Squares of differential operators for a position-dependent mass

(a) On the line, with p = −i d/dx, let H = (1/2)px²p + p² + 3x² + x. Enclose E₀, the infimum of ⟨H⟩.
(b) As in (a), with H = (1/2)px²p + p² + 4x² + x.
(c) As in (a), with H = (1/2)px²p + p² + 6x² + x.

Bounds are rounded outwards (lower ones down, upper ones up). Gaps and percentages come from the rounded numbers as printed.

(a) H is real, so take ψ real. Products are reduced by parts: ∫fψψ′ = −½∫f′ψ².

The squares
  (1/2)‖xψ′‖² = ⟨(1/2)px²p⟩
  ‖ψ′ + (17/10)xψ + (3/10)ψ‖² = ⟨p² + (289/100)x² + (51/50)x − 161/100⟩
  (11/100)‖xψ − (1/11)ψ‖² = ⟨(11/100)x² − (1/50)x + 1/1100⟩
add up to ⟨H − 177/110⟩, so E₀ ≥ 177/110 > 1.609.

Mixing xψ′ into the squares does better:
  (1/2)‖xψ′ − (1/3)xψ + (1/2)ψ‖² = ⟨(1/2)px²p + (1/18)x² + (1/6)x − 1/8⟩
  ‖ψ′ + (5/3)xψ + (1/4)ψ‖² = ⟨p² + (25/9)x² + (5/6)x − 77/48⟩
  (1/6)‖xψ‖² = ⟨(1/6)x²⟩
These add up to ⟨H − 83/48⟩, so E₀ ≥ 83/48 > 1.729.

The state e^(−9(x + 1/5)²/10) has ⟨px²p⟩ = 393/500, ⟨p²⟩ = 9/10, ⟨x²⟩ = 143/450 and ⟨x⟩ = −1/5, so E₀ ≤ 393/1000 + 9/10 + 143/150 − 1/5 = 6139/3000 < 2.047.

So 1.729 ≤ E₀ ≤ 2.047, a gap of 17% of the height above the least value of H's Weyl symbol (1.85). Numerically (uncertified) E₀ ≈ 2.0119. On the same scale the lower bounds 1.609 and 1.729 miss it by 22% and 15%, and the upper by 1.9%.

(b) The squares
  (1/2)‖xψ′‖² = ⟨(1/2)px²p⟩
  ‖ψ′ + 2xψ + (1/4)ψ‖² = ⟨p² + 4x² + x − 31/16⟩
add up to ⟨H − 31/16⟩, so E₀ ≥ 31/16 > 1.937.

Mixing xψ′ into the squares does better:
  (1/2)‖xψ′ + (1/2)ψ‖² = ⟨(1/2)px²p − 1/8⟩
  ‖ψ′ + 2xψ + (1/4)ψ‖² = ⟨p² + 4x² + x − 31/16⟩
These add up to ⟨H − 33/16⟩, so E₀ ≥ 33/16 > 2.062.

The state e^(−(x + 1/6)²) has ⟨px²p⟩ = 7/9, ⟨p²⟩ = 1, ⟨x²⟩ = 5/18 and ⟨x⟩ = −1/6, so E₀ ≤ 7/18 + 1 + 10/9 − 1/6 = 7/3 < 2.334.

So 2.062 ≤ E₀ ≤ 2.334, a gap of 13% of the height above the least value of H's Weyl symbol (2.11). Numerically (uncertified) E₀ ≈ 2.3000. On the same scale the lower bounds 1.937 and 2.062 miss it by 17% and 11%, and the upper by 1.6%.

(c) The squares
  (1/2)‖xψ′‖² = ⟨(1/2)px²p⟩
  ‖ψ′ + (12/5)xψ + (1/5)ψ‖² = ⟨p² + (144/25)x² + (24/25)x − 59/25⟩
  (6/25)‖xψ + (1/12)ψ‖² = ⟨(6/25)x² + (1/25)x + 1/600⟩
add up to ⟨H − 283/120⟩, so E₀ ≥ 283/120 > 2.358.

Mixing xψ′ into the squares does better:
  (1/2)‖xψ′ − (1/5)xψ + (3/5)ψ‖² = ⟨(1/2)px²p + (1/50)x² + (2/25)x − 3/25⟩
  ‖ψ′ + (12/5)xψ + (1/5)ψ‖² = ⟨p² + (144/25)x² + (24/25)x − 59/25⟩
  (11/50)‖xψ − (1/11)ψ‖² = ⟨(11/50)x² − (1/25)x + 1/550⟩
These add up to ⟨H − 1363/550⟩, so E₀ ≥ 1363/550 > 2.478.

The state e^(−5(x + 1/8)²/4) has ⟨px²p⟩ = 197/256, ⟨p²⟩ = 5/4, ⟨x²⟩ = 69/320 and ⟨x⟩ = −1/8, so E₀ ≤ 197/512 + 5/4 + 207/160 − 1/8 = 7177/2560 < 2.804.

So 2.478 ≤ E₀ ≤ 2.804, a gap of 13% of the height above the least value of H's Weyl symbol (2.56). Numerically (uncertified) E₀ ≈ 2.7706. On the same scale the lower bounds 2.358 and 2.478 miss it by 16% and 11%, and the upper by 1.3%.